Local energies of the spin-1 XX chain with single-ion anisotropy

Each site n ∈ ℤ has a spin Sₙ of length 1 (ħ = 1), and

H = Σₙ [SˣₙSˣₙ₊₁ + SʸₙSʸₙ₊₁ − (Sᶻₙ)²].

Bound the ground-state energy per site, e, by Barta's inequality with Jastrow functions.

Bounds are rounded outwards (lower ones down, upper ones and ⟨H⟩ up), but values after ≈ are rounded to the nearest. Gaps come from the printed bounds.

Turning S₁, S₃, … by π about z leaves no positive off-diagonal element. The ground state is then nonnegative, so for any ψ > 0, e is an average of the local energy Hψ/ψ per site over configurations, and at least its minimum. For spins of length s and z component m, put ψ = φ Π √binomial(2s, s + m). A step from m to m ± 1 then contributes s ∓ m in place of a square root. In patterns, +, 0 and − are m = 1, 0 and −1.

For φ = 1 the local energy is −1 on the repeated pattern +, −1.5 on +0, −3 on +−, −4/3 on ++0, −7/3 on ++− and −2.25 on +0+−, and a search of all patterns finds nothing lower than −3.

For φ = Πₙ u^((Sᶻₙ)²), lowering Sᶻₙ and raising Sᶻₙ₊₁ multiplies φ by u^(−2Sᶻₙ + 2Sᶻₙ₊₁ + 2) (with the values before the move).

pattern | local energy | at u = 7/5
+ | −1 | −1.0000
0 | −u² | −1.9600
+0 | −1.5 | −1.5000
+− | −1 − 2u⁻² | −2.0204
+0+− | −1.25 − u⁻² | −1.7602

Each piece of the local energy depends on at most two consecutive spins, so a configuration is a path through overlapping words, and the lowest is a cycle. The table shows a few, including the lowest from a search of them all, the pattern +−, so e ≥ −99/49 ≈ −2.0204. In units of 1/1225, the pieces that depend on a word's last spin and on none later add up to −1225 on ++, −1225 on +0, −2475 on +−, −2450 on 0+, −2401 on 00, −2450 on 0−, −2475 on −+, −1225 on −0, −1225 on −−. Each is at least −2475.

For φ = Πₙ u^((Sᶻₙ)²) v^(SᶻₙSᶻₙ₊₁), lowering Sᶻₙ and raising Sᶻₙ₊₁ multiplies φ by u^(−2Sᶻₙ + 2Sᶻₙ₊₁ + 2) v^(−Sᶻₙ₋₁ + Sᶻₙ − Sᶻₙ₊₁ + Sᶻₙ₊₂ − 1).

pattern | local energy | at u = 16/13, v = 11/13
+ | −1 | −1.0000
0 | −u²v⁻¹ | −1.7902
+0 | −0.5 − v | −1.3462
+− | −1 − 2u⁻²v³ | −1.7999
++−− | −1 − u⁻²v⁻¹ | −1.7802

With words of four spins, the search finds no cycle below the pattern +−, so e ≥ −2995/1664 ≈ −1.7999.

A matrix-product state of bond dimension 32 gives e ≤ −1.664. Each row below optimizes one factor for every product of z components of its type and of even degree. The factors printed above were simplified, so a row of the same type can do better. A gap is the distance to −1.664 as a fraction of that bound's depth below the infinite-temperature energy of −2/3.

products | factors | e ≥ | gap | some lowest patterns | ⟨H⟩ in ψ | time
one site | 1 | −2.00001 | 34% | 0, +− | −1.555 | 0.01 s
pairs, distance ≤ 1 | 2 | −1.791 | 13% | 0, +−, ++−− | −1.619 | 0.01 s
pairs, distance ≤ 2 | 3 | −1.791 | 13% | 0, +−, ++−− | −1.606 | 0.01 s
pairs, distance ≤ 3 | 4 | −1.767 | 10% | 0, +−, ++−− | −1.640 | 0.03 s
pairs, distance ≤ 4 | 5 | −1.767 | 10% | 0, +−, ++−− | not computed | 0.2 s
degree ≤ 4, distance ≤ 2 | 8 | −1.721 | 5.7% | 0, +−, ++−− | −1.616 | 0.03 s
degree ≤ 4, distance ≤ 3 | 17 | −1.697 | 3.3% | +−, +−00, +000− | −1.634 | 0.1 s

So local energies and that state give −1.697 ≤ e ≤ −1.664. The lower bound comes from the optimized factors of the row “degree ≤ 4, distance ≤ 3”, by a separate certificate that is not printed. For comparison, locally translation-invariant density matrices on five spins give e ≥ −1.690 (0.2 s), a gap of 0.026, which is 1.3 times narrower than the 0.033 of local energies. Altogether, with those density matrices, −1.690 ≤ e ≤ −1.664.